Levels of the one-dimensional well (1 + 2x)/(1 + x²)³, from integrals of the potential

On the whole line, H = −d²/dx² − g v(x), with v = (1 + 2x)/(1 + x²)³. Write its levels as −κ², with κ₁ > κ₂ > …. Bound κ₁ for g = 0.8, 2.5, 5.5, 10, 20 and 50, using only integrals of v and its derivatives. Relative errors are in brackets.

Bounds are rounded outwards (lower ones down, upper ones up). Percentages come from the printed numbers.

The Faddeev–Zakharov trace identities say that Σκ = I₁ + m₀, Σκ³ = I₃ − 3m₂, Σκ⁵ = I₅ + 5m₄ and Σκ⁷ = I₇ − 7m₆. The I are the Korteweg–de Vries integrals below, and mₙ = −∫₀^∞ kⁿ ln|t(k)| dk/π, where t is the transmission amplitude. Since |t| ≤ 1, the mₙ are moments of a positive measure, and dropping them gives bounds that alternate in direction.

Here v′ = −2(−1 + 3x + 5x²)/(1 + x²)⁴ and v″ = 6(−1 − 6x + 7x² + 10x³)/(1 + x²)⁵. Over the whole line, and enclosed in interval arithmetic,
∫v = 3π/8 ≈ 1.178097
∫v² = 91π/256 ≈ 1.116738
∫v³ = 11583π/32768 ≈ 1.110506
∫v⁴ = 199563π/524288 ≈ 1.195804
∫v′² = 621π/512 ≈ 3.810408
∫vv′² = 51051π/65536 ≈ 2.44722666
∫v″² = 3267π/256 ≈ 40.09212

I₁ = (1/4)∫gv ≈ 0.2945243g
I₃ = (3/16)∫g²v² ≈ 0.2093884g²
I₅ = (5/32)∫(g³v³ − g²v′²/2) ≈ 0.1735166g³ − 0.2976881g²
I₇ = (35/256)∫(g⁴v⁴ − 2g³vv′² + g²v″²/5) ≈ 0.1634888g⁴ − 0.6691635g³ + 1.096269g²

For g ≤ 5.5 there is exactly one level: I₁ > 0 requires one, a wall at x = 0.5 removes at most one, and a validated node count finds none on either side of it. So κ₁ lies above I₁ and I₅^(1/5) (if I₅ > 0), and below I₃^(1/3) and I₇^(1/7). Cauchy–Schwarz does better: m₂² ≤ m₀m₄ raises the lower bound, and m₄² ≤ m₂m₆ lowers the upper one. Errors are measured from the middle of the node count's interval.
- g = 0.8: the four integrals are about 0.235619, 0.134009, −0.101680 and 0.425965. So κ₁ is above 0.235 (43%), and below 0.512 (24%) and 0.886 (115%). Cauchy–Schwarz leaves 0.297 (28%) to 0.469 (14%), and node counting gives 0.4112 < κ₁ < 0.4113.
- g = 2.5: the four integrals are about 0.736311, 1.30868, 0.850646 and 2.78228. So κ₁ is above 0.73 (30%) and 0.968 (7.0%), and below 1.094 (5.1%) and 1.16 (11%). Cauchy–Schwarz leaves 1.005 (3.4%) to 1.056 (1.5%), and node counting gives 1.0406 < κ₁ < 1.0407.
- g = 5.5: the four integrals are about 1.61988, 6.33400, 19.8638 and 71.4325. So κ₁ is above 1.61 (12%) and 1.818 (0.60%), and below 1.851 (1.2%) and 1.841 (0.66%). Cauchy–Schwarz leaves 1.8221 (0.38%) to 1.8314 (0.13%), and node counting gives 1.82896 < κ₁ < 1.82897.

With any number of levels, κ₁³ ≤ I₃, κ₁⁷ ≤ I₇ and κ₁² ≥ I₅/I₃. If κ₁³ has to exceed I₃/2, then κ₁⁵ + (I₃ − κ₁³)^(5/3) ≥ I₅ is stronger.
- g = 10: the four integrals are about 2.94524, 20.9388, 143.748 and 1075.35. So κ₁ is below 2.757 (1.8%) and 2.7107 (0.14%), and above 2.620 (3.2%) and 2.694 (0.48%). As I₁ exceeds the best upper bound, there are at least two levels. Node counting gives 2.70702 < κ₁ < 2.70703, and numerically κ ≈ 2.707 and 0.7792, whose cubes make up 97% of I₃.
- g = 20: the four integrals are about 5.89049, 83.7554, 1269.06 and 21243.4. So κ₁ is below 4.38 (5.7%) and 4.1513 (0.22%), and above 3.89 (6.1%) and 4.122 (0.49%). As I₁ exceeds the best upper bound, there are at least two levels. Node counting gives 4.14232 < κ₁ < 4.14233, and numerically κ ≈ 4.142, 2.234 and 0.2804, whose cubes make up 98% of I₃.
- g = 50: the four integrals are about 14.7262, 523.471, 20945.4 and 940900. So κ₁ is below 8.06 (15%) and 7.14 (1.7%), and above 6.32 (10%). As I₁ exceeds twice the best upper bound, there are at least three levels. Node counting gives 7.023 < κ₁ < 7.024, and numerically κ ≈ 7.023, 5.134, 3.197 and 1.218, whose cubes make up 99% of I₃.